Two strictly correlated electrons in a row of two model atoms

On a continuous line, the density ρ is a sum of normalized peaks, with weights 1 for exp(−|x|) and 1 for exp(−2|x − 6|). Pairs at distance d repel with w = exp(−d/4). V is the least mean repulsion of any plan, a joint distribution of the two positions with density ρ.

Bounds on the repulsion are rounded outwards (lower ones down, upper ones up). Gaps come from the printed numbers.

Let N(x) be the mean number to the left of x. For falling, convex w, Seidl's plan is optimal (Colombo, De Pascale and Di Marino): draw t uniformly from (0, 1), and put the electrons where N(x) = t and t + 1. It keeps the count in every interval as steady as whole numbers allow. Here the electrons' territories meet at x = 4.00.

To bound its energy, cut t into K equal slices. Since w is convex, a pair's mean repulsion in a slice is at least w at its mean distance (Jensen), and at most the chord of w there, drawn across all distances that the positions' ranges allow (w at the least, if they are unbounded). For K = 5, with the chords from unrounded positions:
t | ranges of the positions | mean positions | repulsion ≥ | ≤
0 to 0.2 | −∞ to −0.92, 4.00 to 5.55 | −1.916, 5.101 | 0.173 | 0.293
0.2 to 0.4 | −0.92 to −0.22, 5.55 to 5.89 | −0.53, 5.74 | 0.208 | 0.211
0.4 to 0.6 | −0.22 to 0.22, 5.89 to 6.11 | 0.00, 6.00 | 0.223 | 0.224
0.6 to 0.8 | 0.22 to 0.92, 6.11 to 6.46 | 0.53, 6.27 | 0.238 | 0.241
0.8 to 1 | 0.92 to 4.00, 6.46 to ∞ | 1.85, 6.96 | 0.278 | 0.541

Averaging over the slices, with the last upper bound standing for V in gap/V:
K | V ≥ | V ≤ | gap/V | time
1 | 0.221 | 1.000 | 346% | <0.01 s
2 | 0.223 | 0.488 | 118% | <0.01 s
5 | 0.2240 | 0.3020 | 35% | 0.01 s
20 | 0.2247 | 0.2355 | 4.8% | 0.04 s
100 | 0.22489 | 0.22591 | 0.45% | 0.2 s
500 | 0.224923 | 0.225051 | 0.057% | 0.9 s

The dual certificate is the Kantorovich potential u, whose slope at x is the leftward force from the other electron when one is at x. With u(−∞) = 0, uncertified and from unrounded positions:
x | ρ | N(x) | the other | u′ | u
−3 | 0.025 | 0.025 | 4.6 | 0.037 | 0.168
−2 | 0.068 | 0.068 | 5.0 | 0.043 | 0.208
−1 | 0.18 | 0.184 | 5.5 | 0.049 | 0.254
0 | 0.50 | 0.500 | 6.0 | 0.056 | 0.307
1 | 0.18 | 0.816 | 6.5 | 0.063 | 0.366
2 | 0.068 | 0.933 | 7.0 | 0.072 | 0.433
3 | 0.027 | 0.976 | 7.5 | 0.081 | 0.509
5 | 0.14 | 1.064 | −2.1 | −0.043 | 0.556
6 | 1.0 | 1.499 | 0.0 | −0.056 | 0.507
7 | 0.14 | 1.932 | 2.0 | −0.071 | 0.443

Moving the peaks, with their shapes fixed (K = 200):
centres | V ≥ | V ≤
0, 3 | 0.45530 | 0.45588
0, 4.5 | 0.32324 | 0.32370
0, 9 | 0.10693 | 0.10743
0, 12 | 0.05056 | 0.05121